Inner projections for two anyons with statistics parameter 1/4 in a trap, with dipolar repulsion

Two anyons in a plane gain the phase exp(iπα), α = 1/4, on exchange, and their wavefunction vanishes at contact. They have H = ½(p₁² + p₂² + r₁² + r₂²) + V in oscillator units, with V = 2/r³ at distance r. E is the lowest level with relative angular momentum α and an unexcited centre of mass.

Bounds are rounded outwards (lower ones down, upper ones up). Gaps come from the printed numbers.

Write the state as f(r) times the free r^(1/4) exp(−r²/4). On f, H = 9/4 + K + V, and means ⟨…⟩ have the weight r^(3/2) exp(−r²/2). Here Krᵏ = k rᵏ − k(k + 1/2) rᵏ⁻², so Kr = −(3/2)/r + r and Kr² = −5 + 2r². Its levels are 0, 2, 4, … ⟨Krᵏ⟩ = 0 and ⟨r⟩ = μ = √2 Γ(7/4)/Γ(5/4) ≈ 1.433966 give ⟨r⁻¹⟩ = (2/3)μ, ⟨r²⟩ = 5/2, ⟨r³⟩ = (7/2)μ, ⟨r⁴⟩ = 45/4, ⟨r⁵⟩ = (77/4)μ, ⟨r⁶⟩ = 585/8 and ⟨r⁷⟩ = (1155/8)μ.

Schwarz's inequality gives V ≥ |g⟩⟨g|/⟨g²/V⟩ for any g. Choosing g = (K − ε)f makes this weaker repulsion solvable: it lifts as many of K's levels above ε as the quadratic form G = ⟨fg⟩ + ⟨g²/V⟩ has negative directions. Try f = 1, with Kf = 0 and 1/V = r³/2:
⟨r³f²⟩ = ⟨r³⟩ = (7/2)μ.
So G ≈ 2.50944ε² − ε, negative from 0 to 0.398. Hence E − 9/4 ≥ 0.398.

At ε = 1.008, one level must be lifted:
f = 1 − 3.2r − 0.014r²
g = 4.8/r − 0.938 + 0.0256r − 0.013888r²
⟨fg⟩ ≈ ⟨4.8/r − 16.298 + 2.96r − 0.082676r² + 0.044083r³ + 0.00019443r⁴⟩ ≈ −7.4480
⟨g²/V⟩ ≈ ⟨11.52r − 4.5024r² + 0.5628r³ − 0.090675r⁴ + 0.013355r⁵ − 0.00035553r⁶ + 0.000096438r⁷⟩ ≈ 7.4304.
G ≈ −0.0176 < 0, so E − 9/4 ≥ 1.008. Bazley's projection on 1, 2, 4, 8 and 16 of K's eigenfunctions gives 0.398, 0.685, 0.916, 1.000 and 1.0182.

Building f from the first n of 1, r, r², …, with Rayleigh–Ritz in r, r², r³, …, encloses E − 9/4. Gaps are relative to V's shift of this level, about 1.02.
n | lower | upper | gap | time
2 | 1.008 | 1.065 | 5.6% | 8 ms
3 | 1.008 | 1.034 | 2.5% | 10 ms
4 | 1.011 | 1.024 | 1.3% | 10 ms
6 | 1.0176 | 1.0207 | 0.30% | 30 ms
8 | 1.01991 | 1.02063 | 0.071% | 30 ms
12 | 1.020367 | 1.020437 | 0.0069% | 60 ms
16 | 1.020374 | 1.020390 | 0.0016% | 0.099 s
24 | 1.02038655 | 1.02038731 | 7.5×10⁻⁵% | 0.25 s
So 3.27038655 ≤ E ≤ 3.27038731.